Lower bounds from smaller clusters, for α p̄ p̄ K⁻

Four point charges move in continuous three-dimensional space, with H = Σ pᵢ²/2mᵢ + Σᵢ<ⱼ qᵢqⱼ/rᵢⱼ and ħ = 1. Particles 1 to 4 are α, p̄, p̄, K⁻, with charges +2, −1, −1, −1 and masses 35.28, 8.88, 8.88, 4.672 in muon masses, so that energies are in muonic hartree. Only Coulomb forces act, and nothing decays. E is the bottom of the spectrum, at zero total momentum, with identical particles symmetric in space. Labels such as 12 name groups of particles. Bound E by splitting H.

Bounds are rounded outwards (lower ones down, upper ones up), with each ν in the sums over pairs rounded down. Gaps, and percentages of them, come from the printed numbers.

If H is split into pieces, E is at least the sum of their ground energies. An attraction −g/r with kinetic energy νk²/2, where the momentum k is conjugate to the separation, has the ground energy −g²/(2ν). An isolated pair has ν = 1/mᵢ + 1/mⱼ:
attracting pairs | g | ν | energy alone
12, 13 | 2 | 1/35.28 + 1/8.88 | −14.19
14 | 2 | 1/35.28 + 1/4.672 | −8.251

Drop the repulsions (23, 24, 34) and divide each particle's kinetic energy equally among its attractions. Rounded down, the pairs get ν₁₂ = ν₁₃ = 0.1220; ν₁₄ = 0.2234, so E ≥ −½[2 × 4/0.1220 + 4/0.2234] ≥ −41.740. Better, particle 1 gives 0.5 to 12 and 0.5 to 13. Then ν₁₂ = ν₁₃ = 0.1267; ν₁₄ = 0.2140, and E ≥ −½[2 × 4/0.1267 + 4/0.2140] ≥ −40.917.

At zero total momentum p₁ can be eliminated, and any combination Σcₙpₙ with cⱼ − cᵢ = 1 (and c₁ = 0) is conjugate to the separation of i and j. A semidefinite program picks
k₁₂ = p₂ + 0.1p₃ + 0.12p₄, ν₁₂ = 0.1387
k₁₃ = 0.1p₂ + p₃ + 0.12p₄, ν₁₃ = 0.1387
k₁₄ = 0.04p₂ + 0.04p₃ + p₄, ν₁₄ = 0.237
To three decimals, Σνk² is 0.14p₂² + 0.14p₃² + 0.241p₄² + 0.056p₂·p₃ + 0.056p₂·p₄ + 0.056p₃·p₄, and twice the kinetic energy is 0.141p₂² + 0.141p₃² + 0.242p₄² + 0.057p₂·p₃ + 0.057p₂·p₄ + 0.057p₃·p₄. Unrounded, the latter minus the former is positive semidefinite. So E ≥ −½[2 × 4/0.1387 + 4/0.237] ≥ −37.279.

A triple can also keep part of a repulsion. Each takes a positive part of the kinetic form, which fixes its three ν (rounded here, with their shares of the isolated values; the rest of each is spent in triples that lack that pair). Its energy is at least inf (hφ)/φ for its Hamiltonian h and any φ > 0 (Barta). Here log φ is a polynomial of 255 terms in compactified distances, and Bernstein expansions verify the infimum. With optimized shares:
123: potential −1.34/r₁₂ − 1.34/r₁₃ + 1/r₂₃, with ν₁₂ = 0.08816 (63%), ν₁₃ = 0.08816 (63%), ν₂₃ = 0.12238 (54%). Its pair 12 alone would have −10.18, and the triple is above −12.5199.
124 (and likewise 134): potential −0.66/r₁₂ − 1/r₁₄ + 1/r₂₄, with ν₁₂ = 0.05279 (37%), ν₁₄ = 0.12119 (50%), ν₂₄ = 0.11802 (36%). Its pair 12 alone would have −4.126, and the triple is above −4.1421.
So E ≥ −12.5199 − 2 × 4.1421 ≥ −20.805.

From above, the separately calculated fragments 123 + 4 give E ≤ −20.504, which 200 correlated Gaussians don't improve. Relative to that energy:
pieces | E ≥ | gap | seconds
pairs, equal shares | −41.740 | 104% | –
pairs, tuned shares | −40.917 | 99.6% | –
pairs, mixed momenta | −37.279 | 82% | 0.03
triples | −20.805 | 1.5% | 51
Thus −20.805 ≤ E ≤ −20.504, from the row for triples. Triples close 98% of the gap that pairs leave.

The rest is uncertified. The triples' own trial energies add up to −20.737, so up to about 23% of their gap comes from bounding them, and the rest from the splitting. With the repulsions dropped, the best triples would give about −37.1. The last column is the loss, relative to |E|, of the best splitting without that triple and its copies.
triple | loss without it
123 | 39%
124 (×2) | 40%